A moment bootstrap for the ionic t–V model on the triangular necklace at n = 1/2

Spinless fermions move on an infinite one-dimensional lattice with sites A, B and C in each cell. Each cell's bonds, with the far end's cell offset in brackets, are of three types:
  α (in triangles): A–B, A–C
  β (in triangles): B–C
  γ (backbone): A–A(1)
Coordination numbers are 4 for A, and 2 for B and C.

  H = Σ_bonds [−t T_ij + V q_i q_j] + Σ_sites ε q_i,

with T_ij = c†_i c_j + h.c. and q_i = n_i − ½. Here t = 1 and V = −0.5; ε = −1 on A; ε = 1 on B and C. There are n = 1/2 fermions per site, or 3/2 per cell, and e is the ground-state energy per site. Which families of operators raise the lower bound on e most?

Bounds on e are rounded outwards (lower ones down, upper ones up). Gaps and percentages come from the rounded bounds.

For any operators O_a, the matrix ⟨O_a† O_b⟩ is positive semidefinite. The expectation values (moments) of a ground state averaged over the symmetries of H obey this. So the least energy of all symmetric moments that do, and that have the given density, is a lower bound, which a sum of squares certifies. Sites are named by position, so B1 is site B of cell 1. The equations of motion
  [c(A1), H] = −[c(A0) + c(A1) + c(B1) + c(C1) + c(A2)] − 0.5 [q(A0) + q(B1) + q(C1) + q(A2)] c(A1),
  [c(B0), H] = −[c(A0) + c(C0)] + c(B0) − 0.5 [q(A0) + q(C0)] c(B0)
suggest which O to try.

Positive density matrices on single bonds, kept throughout, give e ≥ −1.166667. At that optimum the amplitudes g = ⟨c†_i c_j⟩ around site A have Σg² = 4 × 0.500² ≈ 1.000, above Pauli's limit ⟨n⟩(1 − ⟨n⟩) = 0.500 × 0.500 ≈ 0.250. Operators are taken from windows: those of radius 0 to 6, counted in bonds, around the sites A0 A1 hold 2, 8, 14, 20, 26, 32 and 38 sites. Taking as O every c_i and c†_i in the largest window gives −0.755454. With windows of radius 0, 1, 2, 3, 5 and 6 this bound is −1.166667, −0.767265, −0.758735, −0.756634, −0.755642 and −0.755454.

Upper bounds come from trial states. Uncorrelated sites, filled at random so as to minimize just the on-site terms, have energy −0.34375. A Hartree–Fock state with about equal densities on equivalent sites gives e ≤ −0.728119. Matrix-product states of bond dimension 16, 40 and 100 give e ≤ −0.728320, −0.728457 and −0.728466. A gap is the distance from a lower bound to −0.728466, relative to the energy −0.34375 + 0.728466 = 0.384716 gained over the uncorrelated sites.

Each round now tries every remaining family and keeps the best. One-site operators fill the window of radius 4, and the others that of radius 3, which has 25 bonds. Here a pair i, j is a bond; a triple i, j, k is any three connected sites; l is two bonds from i. Adjoints are included. The 6-site ρ is the density matrix of the sites A0 B0 C0 A1 B1 C1. A ground state also has ⟨[H, O]⟩ = 0, which is tried for number-conserving O of low degree whose equation needs no new moments. Each entry is the rise of the rounded lower bound, in percent of the distance 0.026988 from −0.755454 to the upper bound, and 0 stands for anything under 0.05.
family | new moments at first | round 1 | round 2
{n_i, c†_i c_j} | 146 | 75.8 | 0.3
c_i c_j | 34 | 0 | 0
q_i c_j | 224 | 93.4 | kept
q_i q_j | 38 | 0 | 0
c†_i c_j c_k | 666 | 79.2 | 4.0
c_i c_j c_k | 91 | 0 | 0
q_i c_l | 291 | 0 | 4.1
6-site ρ | 144 | 81.8 | 1.7
⟨[H, O]⟩ = 0 | 0 | no equations | 0.7
Once q_i c_j is in, the gain from q_i c_l grows from 0% to 4.1%. Once q_i c_j is in, the gain from ⟨[H, O]⟩ = 0 grows from 0% to 0.7%. Most of what 6-site ρ offered in round 1 is also supplied by q_i c_j. Most of what {n_i, c†_i c_j} offered in round 1 is also supplied by q_i c_j.

In the ladder each row adds to those above it. The last columns are some uncertified means at one optimum. Sums and limits use their unrounded values.
added | moments | largest matrix | seconds for this solve alone | lower bound | gap | q_i on A | q_i on B and C | T_ij on α | q_i q_j on α | T_ij on γ | Σg² | Pauli's limit
bonds only | 8 | 2 | <0.1 | −1.166667 | 114% | 0.000 | 0.000 | 1.000 | −0.250 | 1.000 | 1.000 | 0.250
c_i | 54 | 38 | <0.1 | −0.755454 | 7.0% | 0.226 | −0.113 | 0.346 | 0.008 | 0.380 | 0.132 | 0.199
q_i c_j | 278 | 88 | 0.4 | −0.730247 | 0.46% | 0.255 | −0.128 | 0.346 | −0.062 | 0.342 | 0.118 | 0.185
q_i c_l | 755 | 148 | 2 | −0.729145 | 0.18% | 0.256 | −0.128 | 0.346 | −0.062 | 0.343 | 0.119 | 0.185

From the bound −0.729145 after round 2, leaving out c_i costs 0.035304; q_i c_j costs 0.026309; q_i c_l costs 0.001102.

Result: −0.729145 ≤ e ≤ −0.728466, a gap of 0.18%.